Testing whether energies add for a quadratic-plus-quartic potential in five dimensions

(a) A particle in five dimensions has H = −∇² + V with V = 2r⁴ + r²/4 (ħ²/2m = 1). E₀ is its lowest energy. The ground state has no node, so work among radial states. Here ∇²ψ = ψ″ + 4ψ′/r, with weight r⁴. Let e₁ and e₂ be the corresponding energies with V replaced by V₁ = r²/4 and by V₂ = 2r⁴. Prove or refute the claim E₀ ≥ e₁ + e₂.
(b) As in (a), with V = 2r⁴ + r², V₁ = 2r⁴ and V₂ = r².

(a) Adding the two Hamiltonians counts the kinetic energy twice, so the claim is not automatic. For real W(r), integrating ‖ψ′ + Wψ‖² by parts gives H = A†A + U, with A = d/dr + W and U = V + div W − W², where div W = W′ + 4W/r (it is enough to treat ψ that vanish near r = 0). As A†A ≥ 0, H ≥ inf U, and a number lies under U if the difference can be written with no negative term.

For V₁. With W = ar, U = (1/4 − a²)r² + 5a, and inf U is largest near a = 0.500. For W = r/2,
  div W = 5/2 and W² = r²/4
  U = 5/2
so e₁ ≥ 5/2 = 2.5.

For V₂. With W = ar, U = 2r⁴ − a²r² + 5a, and inf U is largest near a = 2.15. For W = 11r/5,
  div W = 11 and W² = 121r²/25
  U = 2r⁴ − 121r²/25 + 11
  U − 807/100 = 2r⁴ − 121r²/25 + 293/100 = 2(r² − 121/100)² + 9/5000 ≥ 0
so e₂ ≥ 807/100 = 8.07.

For V. The state ψ = e^(−ar²/2) has ⟨rⁿ⁺²⟩/⟨rⁿ⟩ = (n + 5)/(2a), and kinetic energy 5a/2. So ⟨H⟩ = 5a/2 + 35/(2a²) + 5/(8a), which has a minimum near a = 2.44, and a = 5/2 gives E₀ ≤ 25/4 + 14/5 + 1/4 = 93/10 = 9.3.

So E₀ ≤ 9.30 < 10.57 ≤ e₁ + e₂, and the claim is false. Numerically (uncertified) e₁ ≈ 2.500, e₂ ≈ 8.956 and E₀ ≈ 9.219, so the sum is off by 24% of the zero-point energy.

(b) For V₁. With W = ar, U = 2r⁴ − a²r² + 5a, and inf U is largest near a = 2.15. For W = 2r,
  div W = 10 and W² = 4r²
  U = 2r⁴ − 4r² + 10
  U − 8 = 2r⁴ − 4r² + 2 = 2(r² − 1)² ≥ 0
so e₁ ≥ 8.

For V₂. With W = ar, U = (1 − a²)r² + 5a, and inf U is largest near a = 1.00. For W = r,
  div W = 5 and W² = r²
  U = 5
so e₂ ≥ 5.

For V. The state ψ = e^(−ar²/2) has ⟨rⁿ⁺²⟩/⟨rⁿ⟩ = (n + 5)/(2a), and kinetic energy 5a/2. So ⟨H⟩ = 5a/2 + 35/(2a²) + 5/(2a), which has a minimum near a = 2.55, and a = 5/2 gives E₀ ≤ 25/4 + 14/5 + 1 = 201/20 = 10.05.

So E₀ ≤ 10.05 < 13.00 ≤ e₁ + e₂, and the claim is false. Numerically (uncertified) e₁ ≈ 8.956, e₂ ≈ 5.000 and E₀ ≈ 9.983, so the sum is off by 40% of the zero-point energy.